A one-dimensional mixture of two Bose gases and two Fermi gases with contact repulsion

Spinless particles fill an infinite line, with ħ = 1, total density 1 and pair potentials λc δ(x − x′). We bound the ground-state energy per particle, E, at λ = 0.05, 0.2, 1 and 10.

Species | Density | Mass | c with A | c with B | c with C | c with D
A (boson) | 0.3 | 1 | 4 | 3 | 0 | 0
B (boson) | 0.2 | 1 | 3 | 4 | 4 | 0
C (fermion) | 0.3 | 1 | 0 | 4 | – | 1
D (fermion) | 0.2 | 1 | 0 | 0 | 1 | –

Bounds on E and e(γ) are rounded outwards (lower ones down, upper ones up). Gaps come from the printed numbers.

A Lieb–Liniger gas of density n, inverse mass μ and coupling g has the energy density μn³e(γ)/2, with γ = g/(μn). Here e rises from γ at weak coupling to π²/3, and is enclosed from its integral equation, at the unrounded γ. The lowest state of any symmetry is bosonic, so this is a lower bound for any set of species that share μ and g. Split H into such pieces, where the μ's of those that hold a species add to at most its 1/mass, and the g's of those that hold a pair to at most its λc. The pieces' energies add to a lower bound. Like fermions never meet, so their coupling counts as ∞.

λ | Piece | n | μ | g | γ | e(γ) ≥ | Energy
0.05 | AB | 0.5 | 0.85 | 0.15 | 0.353 | 0.2719 | 0.01444
0.05 | BC | 0.5 | 0.027 | 0.05 | 3.70 | 1.521 | 0.00257
0.05 | CD | 0.5 | 0.02 | 0.05 | 5.00 | 1.768 | 0.00221
0.05 | A | 0.3 | 0.15 | 0.05 | 1.11 | 0.6923 | 0.00140
0.05 | C | 0.3 | 0.953 | ∞ | ∞ | 3.289 | 0.04231
0.05 | D | 0.2 | 0.98 | ∞ | ∞ | 3.289 | 0.01289
So E ≥ 0.0758. Unused coupling: BC 0.15.
0.2 | AB | 0.5 | 0.88 | 0.6 | 1.36 | 0.8053 | 0.0443
0.2 | BC | 0.5 | 0.106 | 0.2 | 3.77 | 1.536 | 0.0102
0.2 | CD | 0.5 | 0.081 | 0.2 | 4.94 | 1.758 | 0.0089
0.2 | A | 0.3 | 0.12 | 0.2 | 5.56 | 1.855 | 0.0030
0.2 | C | 0.3 | 0.813 | ∞ | ∞ | 3.289 | 0.0361
0.2 | D | 0.2 | 0.919 | ∞ | ∞ | 3.289 | 0.0121
So E ≥ 0.114. Unused coupling: BC 0.6.
1 | AB | 0.5 | 0.8 | 3 | 7.50 | 2.096 | 0.1048
1 | BC | 0.5 | 0.2 | 1 | 10.0 | 2.310 | 0.0289
1 | CD | 0.5 | 0.4 | 1 | 5.00 | 1.768 | 0.0442
1 | A | 0.3 | 0.2 | 1 | 16.7 | 2.630 | 0.0071
1 | C | 0.3 | 0.4 | ∞ | ∞ | 3.289 | 0.0178
1 | D | 0.2 | 0.6 | ∞ | ∞ | 3.289 | 0.0079
So E ≥ 0.210. Unused coupling: BC 3.
10 | AB | 0.5 | 1 | 30 | 60.0 | 3.081 | 0.19256
10 | CD | 0.5 | 1 | 10 | 20.0 | 2.724 | 0.17025
So E ≥ 0.3628. Unused coupling: AA 10, BB 10, BC 40.

From above, a group of species shares one Lieb–Liniger wavefunction, with μ averaged over its particles and g over its pairs. Groups that overlap are independent, and add the mean field λc n n′ for each two of their species. Separate domains divide the line; n is then the density inside one, and its energy is weighted by its share.

λ | Group | Domain (share) | n | μ | g | γ | e(γ) ≤ | Energy
0.05 | AB | 1 (1) | 0.5 | 1 | 0.176 | 0.352 | 0.2714 | 0.01696
0.05 | C | 1 (1) | 0.3 | 1 | ∞ | ∞ | 3.290 | 0.04442
0.05 | D | 1 (1) | 0.2 | 1 | ∞ | ∞ | 3.290 | 0.01316
Mean field adds 0.01500, so E ≤ 0.0896.
0.2 | AB | 1 (1) | 0.5 | 1 | 0.704 | 1.41 | 0.8242 | 0.0515
0.2 | C | 1 (1) | 0.3 | 1 | ∞ | ∞ | 3.290 | 0.0444
0.2 | D | 1 (1) | 0.2 | 1 | ∞ | ∞ | 3.290 | 0.0132
Mean field adds 0.0600, so E ≤ 0.170.
1 | A | 1 (0.6) | 0.5 | 1 | 4 | 8.00 | 2.147 | 0.0805
1 | C | 1 (0.6) | 0.5 | 1 | ∞ | ∞ | 3.290 | 0.1234
1 | B | 2 (0.4) | 0.5 | 1 | 4 | 8.00 | 2.147 | 0.0537
1 | D | 2 (0.4) | 0.5 | 1 | ∞ | ∞ | 3.290 | 0.0823
So E ≤ 0.340.
10 | A | 1 (0.6) | 0.5 | 1 | 40 | 80.0 | 3.132 | 0.11745
10 | C | 1 (0.6) | 0.5 | 1 | ∞ | ∞ | 3.290 | 0.12338
10 | B | 2 (0.4) | 0.5 | 1 | 40 | 80.0 | 3.132 | 0.07830
10 | D | 2 (0.4) | 0.5 | 1 | ∞ | ∞ | 3.290 | 0.08225
So E ≤ 0.4014.

Method | λ = 0.05 | λ = 0.2 | λ = 1 | λ = 10
E ≥, pieces of one species (0.03 s per λ) | 0.0663 | 0.080 | 0.102 | 0.1135
E ≥, pieces of up to two species (0.06 s) | 0.0758 | 0.114 | 0.210 | 0.3628
E ≥, pieces of up to three species (0.06 s) | 0.0758 | 0.114 | 0.210 | 0.3628
E ≥, pieces of up to four species (0.06 s) | 0.0758 | 0.114 | 0.210 | 0.3628
E ≤, all independent | 0.0904 | 0.177 | 0.583 | 4.9136
E ≤, one group | 1.6450 | 1.645 | 1.645 | 1.6450
E ≤, all apart | 0.4297 | 0.663 | 1.120 | 1.5673
E ≤, best grouping | 0.0896 | 0.170 | 0.340 | 0.4014
best gap/upper bound | 15% | 33% | 38% | 9.6%